Partition function of an Ising spin glass on a random cubic graph

Spins σ = ±1 on sites a to j have H = −ΣJσσ′ over 15 bonds.
J = 1: bc, bd, cd, ch, ef, ij
J = −1: ae, aj, ei, fg, gj, hi
J = 3: ah, df
J = −3: bg
Bound ln Z at kT = 2.

Bounds are rounded outwards (lower ones down, upper ones up), and the gaps between them come from the printed numbers.

As a trial state, keep only the tree ah, aj, bd, bg, cd, df, ef, gj, hi. Correlations multiply along it, with t₁ = tanh(1/2) = 0.4621 and t₃ = tanh(3/2) = 0.9051, so the other bonds' J⟨σσ⟩ are: ae via jgbdf, t₁⁴t₃²; bc via d, t₁²; ch via dbgja, −t₁⁴t₃²; ei via fdbgjah, −t₁⁵t₃³; fg via db, t₁t₃²; ij via ha, t₁²t₃. Gibbs–Bogoliubov adds (t₁² + t₁²t₃ + t₁t₃² − t₁⁵t₃³)/T to 10 ln 2 + 3 ln cosh(3/2) + 6 ln cosh(1/2), so ln Z ≥ 10.603. Retuning the tree's correlations gives 10.819, with bd moving most, to 0.85.

If a random tree contains each bond with probability ρ, then H is the mean of tree models with couplings J/ρ, and convexity bounds ln Z from above. With the two trees
ah, aj, bc, bg, ch, df, ei, fg, hi
ae, ah, bd, bg, cd, df, ef, gj, ij
equally likely, ln Z ≤ 10 ln 2 + 6 ln cosh(1) + 3 ln cosh(3/2) ≤ 12.101. Weighting all spanning trees by Π|J| makes ρ = |J| times the effective resistance: it runs from 34/75 on bd to about 0.81 on bg. The unrounded values give 12.248.

Any n sites can hold Σρ ≤ n − 1, and within that limit the best ρ evens out |J|/ρ. Taking the densest part each time, and then contracting it, gives df, with Σ|J| = 3 for one tree bond; then bg, with Σ|J| = 3 for one tree bond; then ah, with Σ|J| = 3 for one tree bond; then the rest, with Σ|J| = 12 for six tree bonds. So ln Z ≤ 10 ln 2 + 3 ln cosh(3/2) + 6 ln cosh(1) ≤ 12.101, whatever the signs.

Splitting Z by the relative signs of some spins merges them into one, which feels the sum of their fields. Each line bounds one branch's ln Z with its own best ρ, after any constant ΣJσσ′/T among the merged spins.
a = i: field −2e + 2h; 9 ln 2 + 2 ln cosh(3/2) + 5 ln cosh(1) + ln cosh(1/2) ≤ 10.239
a = −i: field 4h − 2j; 9 ln 2 + ln cosh(2) + 2 ln cosh(3/2) + 4 ln cosh(1) + ln cosh(1/2) ≤ 11.130
a = i = h: field c − 2e; 1 + 8 ln 2 + 2 ln cosh(3/2) + 4 ln cosh(1) + ln cosh(1/2) ≤ 10.112
a = i = −h: field −c − 2e; −1 + 8 ln 2 + 2 ln cosh(3/2) + 4 ln cosh(1) + ln cosh(1/2) ≤ 8.112
a = −i = h: field c − 2j; 2 + 8 ln 2 + 2 ln cosh(3/2) + 4 ln cosh(1) + ln cosh(1/2) ≤ 11.112
a = −i = −h: field −c − 2j; −2 + 8 ln 2 + 2 ln cosh(3/2) + 4 ln cosh(1) + ln cosh(1/2) ≤ 7.112
a = i = h = c: field b + d − 2e; 3/2 + 7 ln 2 + 2 ln cosh(3/2) + 3 ln cosh(7/6) + ln cosh(1/2) ≤ 9.8813
a = i = h = −c: field −b − d − 2e; 1/2 + 7 ln 2 + 2 ln cosh(3/2) + 3 ln cosh(7/6) + ln cosh(1/2) ≤ 8.8813
a = i = −h = c: field b + d − 2e; −3/2 + 7 ln 2 + 2 ln cosh(3/2) + 3 ln cosh(7/6) + ln cosh(1/2) ≤ 6.8813
a = i = −h = −c: field −b − d − 2e; −1/2 + 7 ln 2 + 2 ln cosh(3/2) + 3 ln cosh(7/6) + ln cosh(1/2) ≤ 7.8813
a = −i = h = c: field b + d − 2j; 5/2 + 7 ln 2 + 2 ln cosh(3/2) + 3 ln cosh(7/6) + ln cosh(1/2) ≤ 10.8813
a = −i = h = −c: field −b − d − 2j; 3/2 + 7 ln 2 + 2 ln cosh(3/2) + 3 ln cosh(7/6) + ln cosh(1/2) ≤ 9.8813
a = −i = −h = c: field b + d − 2j; −5/2 + 7 ln 2 + 2 ln cosh(3/2) + 3 ln cosh(7/6) + ln cosh(1/2) ≤ 5.8813
a = −i = −h = −c: field −b − d − 2j; −3/2 + 7 ln 2 + 2 ln cosh(3/2) + 3 ln cosh(7/6) + ln cosh(1/2) ≤ 6.8813
The table sums Z over these branches and those of further splits, giving each its own retuned tree for the lower bound. The spins are picked greedily for the upper bound, in an untimed search. Gaps are relative to ln Z − 10 ln 2, which by enumeration is 4.163.
spins merged | ln Z ≥ | ln Z ≤ | gap | time
ai | 10.965 | 11.474 | 12% | 0.08 s
aih | 10.973 | 11.474 | 12% | 0.1 s
aihc | 11.035 | 11.557 | 13% | 0.2 s
aihcg | 11.079 | 11.436 | 8.6% | 0.4 s
aihcgf | 11.091 | 11.224 | 3.2% | 0.6 s
aihcgfb | 11.093 | 11.094 | 0.024% | 0.08 s

Of one ring of 3 bonds, none is frustrated; of four rings of 4 bonds, aeih and aeij are frustrated. Enumeration gives the levels −17 (×4), −15 (×12), −13 (×16), −11 (×22), … and ln Z = 11.094. Bethe's choice ρ = 1 gives 10.939, which the bounds already show to be too low. At other temperatures, without branching, ln Z is bounded as follows.
T | tree ≥ | exact | reweighted ≤
8 | 7.18 | 7.23 | 7.33
4 | 7.96 | 8.11 | 8.43
1 | 18.58 | 18.79 | 21.81
1/2 | 35.40 | 35.44 | 42.70